Four particles on a line with contact forces, of masses 3, 3, 2 and 3

In the 1D continuum (ħ = 1), four particles with masses 3, 3, 2 and 3 have
H = p₁²/6 + p₂²/6 + p₃²/4 + p₄²/6 − 6δ(x₁₂) − 2δ(x₁₃) − 2δ(x₁₄) − 2δ(x₂₃) − 2δ(x₂₄) + δ(x₃₄).
E is the bottom of the spectrum at zero total momentum, with no exchange symmetry imposed. Here xᵢⱼ = xᵢ − xⱼ.

Final and intermediate bounds are rounded outwards (lower ones down, upper ones up). Percentage gaps come from the printed bounds.

1. Pairs. If the momentum k is conjugate to a separation x, the lowest level of ak² − gδ(x) is −g²/(4a). A sum of such terms is at least the sum of their minima, and repulsions can be dropped. If each particle splits its kinetic energy equally among its attractive pairs, they get a = 1/9, 13/72, 5/36, 13/72, 5/36, and E ≥ −(36/(1/9) + 2·4/(13/72) + 2·4/(5/36))/4 = −6921/65 ≥ −106.48.

2. Local energy. The kinks of ψ = exp(−0.6(15|x₁₂| + 4|x₁₃| + 5|x₁₄| + 4|x₂₃| + 5|x₂₄| − 2|x₃₄|)) cancel every δ. With the particles in a given order, ψ decays along each gap at a rate that sums the coefficients across it. Let Q = Σ (change of rate at a particle)²/(its mass). With rates in units of 0.6, Hψ/ψ = −0.18Q. Up to symmetry the orders are
1234: rates 24, 18, 8; Q = 24²/3 + 6²/3 + 10²/2 + 8²/3 = 826/3
1243: rates 24, 18, 6; Q = 24²/3 + 6²/3 + 12²/3 + 6²/2 = 270
1324: rates 24, 22, 8; Q = 24²/3 + 2²/2 + 14²/3 + 8²/3 = 842/3
1342: rates 24, 22, 24; Q = 24²/3 + 2²/2 + 2²/3 + 24²/3 = 1162/3
1423: rates 24, 22, 6; Q = 24²/3 + 2²/3 + 16²/3 + 6²/2 = 890/3
3124: rates 6, 22, 8; Q = 6²/2 + 16²/3 + 14²/3 + 8²/3 = 190
By Barta's inequality the worst order, 1342, gives E ≥ −0.18·(1162/3) = −69.72.

3. The same ψ as a trial state. An order's weight is its relative multiplicity (1 unless marked) over the product of its rates:
Σ weights = 1/3456 + 1/2592 + 1/4224 + 1/12672 + 1/3168 + 1/1056 ≤ 0.0022535,
Σ weights·Q = (826/3)/3456 + 270/2592 + (842/3)/4224 + (1162/3)/12672 + (890/3)/3168 + 190/1056 ≥ 0.55441,
so E ≤ −0.18·0.55441/0.0022535 ≤ −44.28.

Result: −69.72 ≤ E ≤ −44.28. Relative to the trial state's total binding, 44.28, the gaps are 140% (equal shares) and 57.5% (local energy). Orders equivalent to 1342 hold 3.5% of ψ², and those equivalent to 3124, with the largest weight, hold 42.0%.

The same argument bounds each pair of fragments. Their largest Q (0 for one without attraction) add up to one of these values, each shown for one split:
234 and 1: 9²/3 + 6²/2 + 3²/3 = 48
124 and 3: 20²/3 + 20²/3 = 800/3
123 and 4: 19²/3 + 19²/3 = 722/3
34 and 12: 15²/3 + 15²/3 = 150
24 and 13: 5²/3 + 5²/3 + 4²/3 + 4²/2 = 30
So the break-up threshold is at least −0.18·(800/3) = −48, which is too low for −44.28 to prove binding.

Second case. Four particles with masses 3, 3, 3 and 2 have
H = p₁²/6 + p₂²/6 + p₃²/6 + p₄²/4 − 6δ(x₁₂) − 4δ(x₁₃) − 4δ(x₂₃) − δ(x₃₄).

1. Pairs. If each particle splits its kinetic energy equally among its attractive pairs, they get a = 1/6, 5/36, 5/36, 11/36, and E ≥ −(36/(1/6) + 2·16/(5/36) + 1/(11/36))/4 = −6183/55 ≥ −112.42.

2. Local energy. The kinks of ψ = exp(−0.6(15|x₁₂| + 10|x₁₃| + 10|x₂₃| + 2|x₃₄|)) cancel every δ. With rates in units of 0.6, Hψ/ψ = −0.18Q. Up to symmetry the orders are
1234: rates 25, 20, 2; Q = 25²/3 + 5²/3 + 18²/3 + 2²/2 = 980/3
1243: rates 25, 20, 22; Q = 25²/3 + 5²/3 + 2²/2 + 22²/3 = 380
1324: rates 25, 27, 2; Q = 25²/3 + 2²/3 + 25²/3 + 2²/2 = 420
1342: rates 25, 27, 25; Q = 25²/3 + 2²/3 + 2²/2 + 25²/3 = 420
1423: rates 25, 27, 22; Q = 25²/3 + 2²/2 + 5²/3 + 22²/3 = 380
3124: rates 22, 27, 2; Q = 22²/3 + 5²/3 + 25²/3 + 2²/2 = 380
By Barta's inequality a worst order, 1324, gives E ≥ −0.18·420 = −75.6.

3. The same ψ as a trial state.
Σ weights = 1/1000 + 1/11000 + 1/1350 + 1/16875 + 1/14850 + 1/1188 = 0.0028,
Σ weights·Q = (980/3)/1000 + 380/11000 + 420/1350 + 420/16875 + 380/14850 + 380/1188 = 391/375 ≥ 1.0426,
so E ≤ −0.18·1.0426/0.0028 = −46917/700 ≤ −67.02.

Result: −75.6 ≤ E ≤ −67.02. Relative to the trial state's total binding, 67.02, the gaps are 67.7% (equal shares) and 12.8% (local energy). Orders equivalent to 1324 hold 26.5% of ψ², and those equivalent to 1234, with the largest weight, hold 35.7%.

The same argument bounds each pair of fragments. Their largest Q add up to one of these values, each shown for one split:
234 and 1: 10²/3 + 2²/2 + 12²/3 = 250/3
124 and 3: 15²/3 + 15²/3 = 150
123 and 4: 25²/3 + 25²/3 = 1250/3
34 and 12: 2²/3 + 2²/2 + 15²/3 + 15²/3 = 460/3
24 and 13: 10²/3 + 10²/3 = 200/3
So the break-up threshold is at least −0.18·(1250/3) = −75, which is too low for −67.02 to prove binding.